Local energies of the spin-(1, ½) XXZ bond-alternating chain

Each cell n ∈ ℤ has spins aₙ and bₙ of lengths 1 and ½ (ħ = 1), and

H = Σₙ [−(aˣₙbˣₙ + aʸₙbʸₙ) − 0.5 aᶻₙbᶻₙ + 0.5 (bˣₙaˣₙ₊₁ + bʸₙaʸₙ₊₁) + 0.25 bᶻₙaᶻₙ₊₁].

Bound the ground-state energy per cell, e, by Barta's inequality with Jastrow functions.

Bounds are rounded outwards (lower ones down, upper ones and ⟨H⟩ up). Gaps come from the printed bounds.

Turning a₁, b₁, a₃, b₃, … by π about z leaves no positive off-diagonal element. The ground state is then nonnegative, so for any ψ > 0, e is an average of the local energy Hψ/ψ per cell over configurations, and at least its minimum. For spins of length s and z component m, put ψ = φ Π √binomial(2s, s + m). A step from m to m ± 1 then contributes s ∓ m in place of a square root. A pattern lists the sites in the order a₁, b₁, a₂, … and repeats. In patterns, +, 0 and − are m = 1, 0 and −1.

For φ = 1 the local energy is −0.125 on +↑, −1.375 on +↓, −0.75 on 0↑, −0.4375 on +↑0↑, −0.875 on +↑−↓ and −1.0625 on +↓0↓, and a search of all patterns finds nothing lower than −1.375.

For φ = Πₙ u^((aᶻₙ)²), lowering aᶻₙ and raising bᶻₙ multiplies φ by u^(−2aᶻₙ + 1); lowering bᶻₙ and raising aᶻₙ₊₁, by u^(2aᶻₙ₊₁ + 1) (with the values before the move).

pattern | local energy | at u = 4/3
+↑ | −0.125 | −0.1250
+↓ | 0.125 − 1.5u⁻¹ | −1.0000
0↑ | −0.75u | −1.0000
+↑+↓ | −0.75u⁻¹ | −0.5625
+↓0↓ | 0.0625 − 0.75u⁻¹ − 0.375u | −1.0000

Each piece of the local energy depends on at most two consecutive spins, so a configuration is a path through overlapping words, and the lowest is a cycle. The table shows a few, including the lowest from a search of them all, the pattern +↓, so e ≥ −1.

A matrix-product state of bond dimension 32 gives e ≤ −0.841. Each row below optimizes one factor for every product of z components of its type and of even degree. Distances count places in the order above. The factors printed above were simplified, so a row of the same type can do better. A gap is the distance to −0.841 as a fraction of |e| ≈ 0.841.

products | factors | e ≥ | gap | some lowest patterns | ⟨H⟩ in ψ | time
one site | 1 | −1 | 19% | +↓, 0↓, −↑ | −0.71999 | 0.01 s
pairs, distance ≤ 1 | 3 | −0.923 | 9.8% | +↑−↓, +↓−↑, 0↑0↓ | −0.794 | 0.01 s
pairs, distance ≤ 2 | 5 | −0.890 | 5.8% | +↑−↓, +↓−↑, 0↑0↓ | −0.801 | 0.02 s
pairs, distance ≤ 3 | 7 | −0.871 | 3.6% | 0↑0↓, +↓0↑−↑0↓, +↓0↓0↑0↓ | −0.821 | 0.04 s
pairs, distance ≤ 4 | 9 | −0.865 | 2.9% | 0↑0↓, 0↑0↑0↓0↓, +↓0↑0↓0↑−↑0↓ | −0.825 | 0.2 s
degree ≤ 4, distance ≤ 2 | 9 | −0.890 | 5.8% | +↑−↓, +↓0↓, +↓−↑ | −0.788 | 0.08 s
degree ≤ 4, distance ≤ 3 | 19 | −0.868 | 3.2% | 0↑0↓, +↑−↓−↑, +↑+↑−↓−↓ | −0.825 | 0.4 s

So local energies and that state give −0.865 ≤ e ≤ −0.841. The lower bound comes from the optimized factors of the row “pairs, distance ≤ 4”, by a separate certificate that is not printed. For comparison, locally translation-invariant density matrices on seven spins give e ≥ −0.853 (2 s), a gap of 0.012, which is 2.0 times narrower than the 0.024 of local energies. Altogether, with those density matrices, −0.853 ≤ e ≤ −0.841.